A hexagon in the magnetic field B = 4

The vertices are (0, 0), (2, 0), (4, 1), (2, 2), (1, 2) and (0, 1). Bound the lowest eigenvalue λ₁ of the continuum (−i∇ − A)², with curl A = B and hard walls.

Bounds, including that on |A|, are rounded outwards (lower ones down, upper ones up). Percentages come from the printed bounds.

The flux is 4×5.5/2π = 3.50 quanta. Take A = B(−0.7y + 0.7, 0.3x − 0.4).

corner | A/B | squared
(0, 0) | (0.7, −0.4) | 0.65
(2, 0) | (0.7, 0.2) | 0.53
(4, 1) | (0, 0.8) | 0.64
(2, 2) | (−0.7, 0.2) | 0.53
(1, 2) | (−0.7, −0.1) | 0.5
(0, 1) | (0, −0.4) | 0.16

So |A| ≤ 0.807B, and by the triangle inequality no √λₙ moves faster than 0.807 per unit of B. If the bound so carried for level n exceeds Ritz value n − 1, Lehmann–Goerisch restores tight lower bounds below n. Each step thus spends at least one level. At B = 0, where Lehmann–Goerisch starts the chain from Liu's bound on a higher level, 4.0139 ≤ λ₁ ≤ 4.0141. Each row carries one bound to the next field, checks it against the Ritz value below it, and encloses λ₁ there.

at the old B | new B | carried bound | Ritz | λ₁
λ₂₂ ≥ 63.41 | 0.3 | (√63.41 − 0.2421)² ≥ 59.61 | λ₂₁ ≤ 59.00 | 4.020 to 4.022
λ₂₀ ≥ 58.03 | 0.46 | (√58.03 − 0.12912)² ≥ 56.07 | λ₁₉ ≤ 55.53 | 4.030 to 4.031
λ₁₉ ≥ 54.98 | 0.6 | (√54.98 − 0.11298)² ≥ 53.31 | λ₁₈ ≤ 52.79 | 4.042 to 4.043
λ₁₈ ≥ 52.40 | 0.96 | (√52.40 − 0.29052)² ≥ 48.27 | λ₁₇ ≤ 48.04 | 4.086 to 4.087
λ₁₆ ≥ 47.00 | 1.12 | (√47.00 − 0.12912)² ≥ 45.24 | λ₁₅ ≤ 44.84 | 4.112 to 4.113
λ₁₅ ≥ 44.59 | 1.26 | (√44.59 − 0.11298)² ≥ 43.09 | λ₁₄ ≤ 42.82 | 4.138 to 4.139
λ₁₄ ≥ 42.56 | 1.68 | (√42.56 − 0.33894)² ≥ 38.25 | λ₁₃ ≤ 38.06 | 4.233 to 4.234
λ₁₃ ≥ 37.79 | 1.72 | (√37.79 − 0.03228)² ≥ 37.39 | λ₁₂ ≤ 37.25 | 4.244 to 4.245
λ₁₂ ≥ 36.92 | 1.94 | (√36.92 − 0.17754)² ≥ 34.79 | λ₁₁ ≤ 34.55 | 4.306 to 4.307
λ₁₁ ≥ 34.41 | 2.4 | (√34.41 − 0.37122)² ≥ 30.19 | λ₁₀ ≤ 29.93 | 4.458 to 4.459
λ₁₀ ≥ 29.86 | 2.58 | (√29.86 − 0.14526)² ≥ 28.29 | λ₉ ≤ 28.04 | 4.526 to 4.527
λ₉ ≥ 27.90 | 2.7 | (√27.90 − 0.09684)² ≥ 26.88 | λ₈ ≤ 26.72 | 4.574 to 4.575
λ₈ ≥ 26.63 | 3.18 | (√26.63 − 0.38736)² ≥ 22.78 | λ₇ ≤ 22.61 | 4.785 to 4.786
λ₇ ≥ 22.57 | 3.48 | (√22.57 − 0.2421)² ≥ 20.32 | λ₆ ≤ 20.11 | 4.932 to 4.933
λ₆ ≥ 20.05 | 3.94 | (√20.05 − 0.37122)² ≥ 16.86 | λ₅ ≤ 16.77 | 5.179 to 5.180
λ₅ ≥ 16.71 | 4 | (√16.71 − 0.04842)² ≥ 16.31 | λ₄ ≤ 14.85 | 5.21344 to 5.21356

After 16 steps with 656 quintic functions (2.4 s), 5.21344 ≤ λ₁ ≤ 5.21356, a width of 0.010% of the magnetic shift, which is about 5.21356 − 4.0139 = 1.19966. Also 7.518 ≤ λ₂ ≤ 7.519 and 10.83 ≤ λ₃ ≤ 10.84. The Landau bound λ₁ ≥ B reaches 77% of λ₁, and the diamagnetic bound, which is the field-free 4.0139, reaches 77%. Uncertified, the field-free state has the position covariance C ≈ [0.255, 0.018; 0.018, 0.118], so its shift B² det C/tr C ≈ 1.28 in the best linear gauge is 1.07 times the true one.